The saturation field of a spin-½ Heisenberg strip with four sites, one triangle and one hexagon per cell

Each cell n ∈ ℤ has spins aₙ, bₙ, cₙ and dₙ of length ½ (ħ = 1), and

H = H₀ − h Sᶻ_total, with H₀ = Σₙ [aₙ·bₙ + aₙ·cₙ + bₙ·dₙ + cₙ·aₙ₊₁ + cₙ·bₙ₊₁ + dₙ·cₙ₊₁].

Bracket h_sat, the least h at which the polarized state is a ground state.

Upper bounds are rounded up, after adding a tiny safety margin.

The polarized state has ⟨H₀⟩ = 1.5 per cell. A magnon (one spin lowered by a step) of momentum k costs an eigenvalue of h + T, where the Hermitian matrix T has

T_aa = −1.5, T_bb = −1.5, T_cc = −2, T_dd = −1, T_ab = 0.5, T_ac = 0.5 (1 + e^(−ik)), T_ad = 0, T_bc = 0.5 e^(−ik), T_bd = 0.5, T_cd = 0.5 e^(−ik).

With u = cos k, det(h + T) = (h − 2)(h³ − 4h² − 0.5uh + 3.75h + 0.5u² + 0.5u − 1). This is h(h − 2)(h² − 4h + 3.25) at k = 0 and (h − 2)(h³ − 4h² + 4.25h − 1) at k = π. Over all k, the largest root in h occurs at k ≈ 0.117π. Below it a magnon lowers the energy, so h_sat ≥ h₁ ≈ 2.86647.

For each spin let ν = ½ − Sᶻ and β = S⁺. Then, summing the quadratic form over sites, H = const + β†(h + T)β + V, with

V = Σₙ [ν(aₙ)ν(bₙ) + ν(aₙ)ν(cₙ) + ν(bₙ)ν(dₙ) + ν(cₙ)ν(aₙ₊₁) + ν(cₙ)ν(bₙ₊₁) + ν(dₙ)ν(cₙ₊₁)].

Every part is nonnegative at h₁, so h_sat = h₁ exactly.

For comparison, H is the sum of the translates of

K = a₂·b₂ + a₂·c₂ + b₁·d₁ + c₁·a₂ + c₁·b₂ + d₁·c₂ − h[aᶻ₂ + (1/2) (bᶻ₁ + bᶻ₂ + cᶻ₁ + cᶻ₂) + dᶻ₁],

whose polarized state lies below all its states with 1, 2, 3 and 4 magnons beyond h ≈ 3.00000, 2.795, 2.251 and 1.559 respectively (no larger number needs more than the highest of these), so h_sat ≤ 3.00001. Adding to K the best terms that cancel between translates gives 2.86648.

With coupling g on dₙ·cₙ₊₁, the cluster a₁…d₂ confirms each h₁ as h_sat to 0.00001:

g | h₁ | reached at
−1 | (2 + √7)/2 ≈ 2.3229 | k = 0
0.25 | (13 + √57)/8 ≈ 2.5687 | k = 0
0.5 | (7 + √13)/4 ≈ 2.6514 | k = 0
1.5 | 3.1652 | k ≈ 0.265π
2 | 3.5285 | k ≈ 0.315π
3 | 4.3645 | k ≈ 0.359π